Entropy of a five-state model with exclusions on the square lattice

Each site of the infinite square lattice is in one of the states a, b, c, d, e. Nearest neighbours must form one of the pairs aa, ab, ac, ad, bc, be, in either order. All allowed configurations have weight 1. Bound κ = lim Z^(1/N), where Z sums these weights on a rectangle of N sites with free boundaries. The entropy per site is ln κ.

Bounds are rounded outwards (lower ones down, upper ones up), and the gaps between them come from the printed numbers.

Let λₙ and μₙ be the growth factors of Z per row on an open strip and on a cylinder, with rows of n sites. Building Z column by column instead uses a matrix S that is symmetric, because the weights are mirror symmetric. Rayleigh's principle for S, with half of a strip as trial vector, gives κ^(n−m) ≥ λₙ/λₘ for odd m < n, and tr Sⁿ gives κⁿ ≤ μₙ for even n (Calkin–Wilf).

Each growth factor is the top eigenvalue of a transfer matrix T. Rows equivalent under spatial symmetry form one class. Entry (i, j) sums the weights of all rows of class j that can follow one of class i. Rows that are forbidden, or that nothing can follow, are left out.

Strip of 1, on a, b, c, d, e: T = [1 1 1 1 0; 1 0 1 0 1; 1 1 0 0 0; 1 0 0 0 0; 0 1 0 0 0] has the characteristic factor x³ − 2x² − 3x + 3, so λ₁ ≈ 2.6996.
Strip of 2, on aa, ab, ac, ad, bc, be: T = [1 2 2 2 2 0; 1 1 2 1 1 1; 1 2 1 1 1 0; 1 1 1 1 0 0; 1 1 1 0 1 1; 0 1 0 0 1 1] maps (31, 23, 22, 15, 17, 8) to (185, 138, 131, 91, 101, 48), so 101/17 ≤ λ₂ ≤ 91/15. Numerically, λ₂ ≈ 5.9812. Closing it changes nothing, so μ₂ = λ₂.
Cylinder of 3, on aaa, aab, aac, aad, abc: T = [1 3 3 3 6; 1 2 3 2 4; 1 3 2 2 4; 1 2 2 2 2; 1 2 2 1 3] has the characteristic factor x² − 11x + 1, so μ₃ = (11 + 3√13)/2 ≈ 10.908.
Cylinder of 4, on aaaa, aaab, aaac, aaad, aabc, abab, abac, abad, abcb, abeb, acac, acad, acbc, adad, bcbc, bcbe, bebe: T = [1 4 4 4 8 2 4 4 4 0 2 4 4 2 2 0 0; 1 3 4 3 6 1 3 2 2 1 2 3 3 1 1 1 0; 1 4 3 3 6 2 3 3 3 0 1 2 2 1 1 0 0; 1 3 3 3 4 1 2 2 1 0 1 2 1 1 0 0 0; 1 3 3 2 5 1 2 1 2 1 1 1 2 0 1 1 0; 1 2 4 2 4 1 2 2 2 2 2 2 2 1 1 2 1; 1 3 3 2 4 1 3 2 1 1 1 2 1 1 0 0 0; 1 2 3 2 2 1 2 2 1 1 1 2 0 1 0 0 0; 1 2 3 1 4 1 1 1 2 2 1 0 2 0 1 2 1; 0 1 0 0 2 1 1 1 2 2 0 0 1 0 1 2 1; 1 4 2 2 4 2 2 2 2 0 1 2 2 1 1 0 0; 1 3 2 2 2 1 2 2 0 0 1 2 1 1 0 0 0; 1 3 2 1 4 1 1 0 2 1 1 1 2 0 1 1 0; 1 2 2 2 0 1 2 2 0 0 1 2 0 1 0 0 0; 1 2 2 0 4 1 0 0 2 2 1 0 2 0 1 2 1; 0 1 0 0 2 1 0 0 2 2 0 0 1 0 1 2 1; 0 0 0 0 0 1 0 0 2 2 0 0 0 0 1 2 1] maps (56, 42, 41, 30, 32, 35, 31, 25, 27, 13, 33, 25, 26, 20, 22, 11, 6) to (1520, 1145, 1125, 826, 857, 957, 840, 677, 727, 353, 907, 664, 698, 532, 600, 297, 165), so 664/25 ≤ μ₄ ≤ 826/30. Numerically, μ₄ ≈ 27.125.

Each eigenvalue lies between a Rayleigh quotient and the largest ratio (Tv)ᵢ/vᵢ of a positive vector (Collatz–Wielandt), and what follows uses those enclosures unrounded, or the exact values. The table takes the best m, and gives the least gap so far in ln κ over the entropy, Δ ≈ 0.819 per site. The time at n = 5 includes finding μ₅.
n | m | κ ≥ | κ ≤ | gap/Δ | time
2 | 1 | 2.2155 | 2.4457 | 12% | <0.01 s
3 | 1 | 2.2398 | – | 11% | <0.01 s
4 | 3 | 2.2658 | 2.2822 | 0.88% | <0.01 s
5 | 3 | 2.2663 | – | 0.85% | 0.04 s
6 | 5 | 2.2669 | 2.2692 | 0.12% | 0.3 s
7 | 5 | 2.2669 | – | 0.12% | 0.3 s
8 | 7 | 2.26696 | 2.26735 | 0.021% | 12 s

Parity matters here: μ₃^(1/3) = 2.218 is below κ. The trial vector may also weight the states a, b, c, d, e along each side of the strip: (5, 4, 4, 3, 2) lifts √(λ₃/λ₁) from 2.23981 to 2.26648, and (5, 4, 4, 3, 2) lifts √(λ₅/λ₃) from 2.26630 to 2.26695.

Altogether 0.81843 ≤ ln κ ≤ 0.81862. With activities exp(∓0.05) for state a, μ₈ gives κ ≤ 2.20246 and κ ≤ 2.33530. By convexity, with κ ≥ 2.26696, its share ρ of the sites obeys 0.577 ≤ ρ ≤ 0.595.